Classical Heisenberg spins on the hcp lattice, with J₁, J₁′, J₃, J₄ and J₄′

The infinite hcp lattice consists of the integer points (x, y, z) with x − y ≡ 0 mod 3 for even z and x − y ≡ 1 mod 3 for odd z, with metric R² = x² + xy + y² + 2z². Each site has a classical unit vector S in three dimensions, and H = Σ J Sᵢ·Sⱼ, counting each pair once, with couplings labelled by symmetry class.

class | R² | example | pairs per site
1 | 3 | (0,0,0) to (1,1,0), Δz = 0 | 3
1′ | 3 | (0,0,0) to (1,0,1), Δz = ±1 | 3
3 | 8 | (0,0,0) to (0,0,2) | 1
4 | 9 | (0,0,0) to (2,1,1), Δz = ±1 | 6
4′ | 9 | (0,0,0) to (3,0,0), Δz = 0 | 3

Bound the ground-state energy per site, E₀, for (J₁, J₁′, J₃, J₄, J₄′) = (8, 1, −1, 2, 1), (10, −8, 4, 4, 1), (10, 6, 6, 3, 6) and (6, 5, 1, 2, −1).

Decimal bounds are rounded outwards (lower ones down, upper ones up). The field that saturates the spins is rounded up, and gaps come from the printed bounds.

The Luttinger–Tisza method relaxes |S| = 1 on every site to ⟨|S|²⟩ = 1 on average. The energy is then a quadratic form in Fourier modes, so E₀ ≥ min λ(k), where λ is the lowest eigenvalue of Λ = ½ Σ J e^(ik·r), summed over the separations r from one sublattice to another. Here k·r = ux + vy + wz, and the sublattices are those of (0,0,0) and (1,0,1). The nonzero upper entries are
Λ₁₁ = Λ₂₂ = J₁(cos(2u−v) + cos(u+v) + cos(u−2v)) + J₃ cos 2w + J₄′(cos 3u + cos(3u−3v) + cos 3v)
Λ₁₂ = (1/2)J₁′(e^(i(u+w)) + e^(i(u−w)) + e^(i(−v+w)) + e^(i(−v−w)) + e^(i(−u+v+w)) + e^(i(−u+v−w))) + (1/2)J₄(e^(i(3u−v+w)) + e^(i(3u−v−w)) + e^(i(2u+v+w)) + e^(i(2u+v−w)) + e^(i(u−3v+w)) + e^(i(u−3v−w)) + e^(i(−u−2v+w)) + e^(i(−u−2v−w)) + e^(i(−2u+3v+w)) + e^(i(−2u+3v−w)) + e^(i(−3u+2v+w)) + e^(i(−3u+2v−w)))

Symmetric points of the zone, with some exact eigenvalues, are:
k₁ = (0°, 0°, 0°): 3J₁ − 3J₁′ + J₃ − 6J₄ + 3J₄′, 3J₁ + 3J₁′ + J₃ + 6J₄ + 3J₄′
k₂ = (0°, 0°, 90°): 3J₁ − J₃ + 3J₄′ (×2)
k₃ = (120°, 0°, 0°): (2J₃ + 6J₄′ − 3J₁)/2 (×2)
k₄ = (60°, −60°, 0°): J₃ − J₁ − J₁′ − 2J₄ − J₄′, J₁′ + J₃ + 2J₄ − J₁ − J₄′
k₅ = (120°, 0°, 90°): (6J₄′ − 3J₁ − 2J₃)/2 (×2)
k₆ = (120°, 60°, 90°): −J₁ − J₃ − J₄′ (×2)

For (8, 1, −1, 2, 1), in terms of each class's mean C = ⟨Sᵢ·Sⱼ⟩, the energy per site is E = 24C₁ + 3C₁′ − C₃ + 12C₄ + 3C₄′ ≥ −43. A squared sum of the spins a, b, c, … of a cluster is never negative, and averaging it over the cluster's symmetry images constrains these means. Brackets give the classes of its pairs. Elaborate squares can do better than simple ones, but are listed only where they match the best bound from λ.
On the tetrahedron a (0,0,0), b (1,1,0), c (−1,2,0), d (0,−1,1) [ab, ac, bc in class 1; ad in 1′; bd, cd in 4], ⟨|a + b + c + d|²⟩ = 4 + 6C₁ + 2C₁′ + 4C₄, so L₁ = 2 + 3C₁ + C₁′ + 2C₄ ≥ 0.
On the centred triangle a (0,0,0), b (3,0,0), c (1,1,0), d (0,3,0) [ac, bc, cd in 1; ab, ad, bd in 4′], ⟨|a + b + c + d|²⟩ = 4 + 6C₁ + 6C₄′, so L₂ = 2 + 3C₁ + 3C₄′ ≥ 0.
On (0,0,0), (−1,2,0), (2,1,1) [ab in 1; ac, bc in 4], L₃ = ⟨|a + b + c|²⟩ = 3 + 2C₁ + 4C₄ ≥ 0.
On the rhombus a (2,−1,0), b (0,0,0), c (3,0,0), d (1,1,0) [ab, ac, ad, bd, cd in 1; bc in 4′], ⟨|a + b + c + d|²⟩ = 4 + 10C₁ + 2C₄′, so L₄ = 2 + 5C₁ + C₄′ ≥ 0. So E + 33/2 = 3L₁ + (1/4)L₂ + (3/2)L₃ + (9/4)L₄ + (1 − C₃) ≥ 0.
In floating point, λ = 11, 28, −10, −15, −8, −8 at the symmetric points. The least found is −15, at k₄. A grid of N steps along each reciprocal period misses at most B(2π/N)²/8, where B sums bounds on Λ's second derivatives in those phases. With B = 1049/12, the grids N = 8, 64, 8192 (refined only where needed, in interval arithmetic) each have the least λ = −15, and so prove E₀ ≥ −21.8, −15.11, −15.0001, in 0.9 s.
Collinear spins at azimuth k·r + φ on the site at r (one φ for each sublattice), with k = (180°, 0°, 0°), φ = (0°, 0°), all at polar angle 90° (as whenever none is given), have C = (−1/3, −1/3, 1, −1/3, −1/3) and E = −15. So −15.0001 ≤ E₀ ≤ −15. Relative to the size of the upper bound, the gaps were 187% (bonds), 10% (squares) and 0.00067% (Luttinger–Tisza, all from the grid and rounding). The lower bound used only ⟨|S|²⟩ = 1, so it holds for every mode. The uniform mode has eigenvalue 41, so at magnetization M, E ≥ −15.0001 + 56.0001M², and a field h ≥ 112.01, which adds −hM, saturates the spins.

For (10, −8, 4, 4, 1), E = 30C₁ − 24C₁′ + 4C₃ + 24C₄ + 3C₄′ ≥ −85.
On the regular tetrahedron a (2,−1,0), b (0,0,0), c (1,1,0), d (1,0,1) [ab, ac, bc in 1; ad, bd, cd in 1′], ⟨|a + b + c − d|²⟩ = 4 + 6C₁ − 6C₁′, so L₅ = 2 + 3C₁ − 3C₁′ ≥ 0.
On the triangular bipyramid a (1,0,−1), b (2,−1,0), c (0,0,0), d (1,1,0), e (1,0,1) [bc, bd, cd in 1; ab, ac, ad, be, ce, de in 1′; ae in 3], L₆ = ⟨|b + c + d − a − e|²⟩ = 5 + 6C₁ − 12C₁′ + 2C₃ ≥ 0.
On the tetrahedron a (1,0,−1), b (2,2,0), c (0,3,0), d (1,0,1) [bc in 1; ad in 3; ab, ac, bd, cd in 4], ⟨|a + b + c + d|²⟩ = 4 + 2C₁ + 2C₃ + 8C₄, so L₇ = 2 + C₁ + C₃ + 4C₄ ≥ 0. So E + 123/4 = L₂ + (9/2)L₃ + 3L₅ + (5/4)L₆ + (3/2)L₇ ≥ 0.
Here λ = 37, 29, −8, −7, −16, −15 at the symmetric points. The least found is −22.8460, at k = (79.1°, 0°, 0°). With B = 460/3, the grids N = 8, 64, 8192 have the least λ = −22.4614, −22.8445, −22.8460, and so prove E₀ ≥ −34.3, −23.03, −22.8461, in 2 s.
Coplanar spins with k = (79.1°, 0°, 0°), φ = (0°, 0°) have C = (−0.183432, 0.459397, 1, −0.426544, −0.026827) and E ≤ −22.8460. So −22.8461 ≤ E₀ ≤ −22.8460. The gaps were 272% (bonds), 35% (squares) and 0.00044% (Luttinger–Tisza, all from the grid and rounding).

For (10, 6, 6, 3, 6), E = 30C₁ + 18C₁′ + 6C₃ + 18C₄ + 18C₄′ ≥ −90.
On a (1,0,−1), b (0,0,0), c (1,1,0), d (0,3,0), e (1,0,1) [bc, cd in 1; ab, ac, be, ce in 1′; ae in 3; ad, de in 4; bd in 4′], L₈ = ⟨|a + b + c + d + e|²⟩ = 5 + 4C₁ + 8C₁′ + 2C₃ + 4C₄ + 2C₄′ ≥ 0.
On a (1,0,−1), b (1,1,0), c (2,2,0), d (0,3,0), e (1,0,1) [bc, bd, cd in 1; ab, be in 1′; ae in 3; ac, ad, ce, de in 4], L₉ = ⟨|a + b + c + d + e|²⟩ = 5 + 6C₁ + 4C₁′ + 2C₃ + 8C₄ ≥ 0. So E + 25 = 5L₂ + (3/2)L₈ + (3/2)L₉ ≥ 0.
Here λ = 18, 42, 9, −22, −3, −22 at the symmetric points. The least found is −25, at k = (120°, 60°, 60°).
Coplanar spins with k = (180°, 0°, 120°), φ = (0°, 180°) have C = (−1/3, −1/6, −1/2, −1/6, −1/3) and E = −25. So E₀ = −25. The gaps were 260% (bonds) and 0 (squares).

For (6, 5, 1, 2, −1), E = 18C₁ + 15C₁′ + C₃ + 12C₄ − 3C₄′ ≥ −49.
On the rhombus a (0,0,0), b (1,1,0), c (0,−1,1), d (1,0,1) [ab, cd in 1; ac, ad, bd in 1′; bc in 4], ⟨|a + b + c + d|²⟩ = 4 + 4C₁ + 6C₁′ + 2C₄, so L₁₀ = 2 + 2C₁ + 3C₁′ + C₄ ≥ 0.
On the sites of L₆, L₁₁ = ⟨|a + b + c + d + e|²⟩ = 5 + 6C₁ + 12C₁′ + 2C₃ ≥ 0. So E + 35/2 = 3L₁ + (3/8)L₉ + 3L₁₀ + (1/8)L₁₁ + 3(1 − C₄′) ≥ 0.
Here λ = −11, 14, −11, −13, −13, −6 at the symmetric points. The least found is −13, at k₄ and k₅. With B = 351/4, the grids N = 8, 64, 8192 each have the least λ = −13, and so prove E₀ ≥ −19.8, −13.11, −13.0001, in 1 s.
Collinear spins with k = (60°, −60°, 0°), φ = (0°, 120°) have C = (−1/3, −1/3, 1, −1/3, −1/3) and E = −13. So −13.0001 ≤ E₀ ≤ −13. The gaps were 277% (bonds), 35% (squares) and 0.00077% (Luttinger–Tisza, all from the grid and rounding).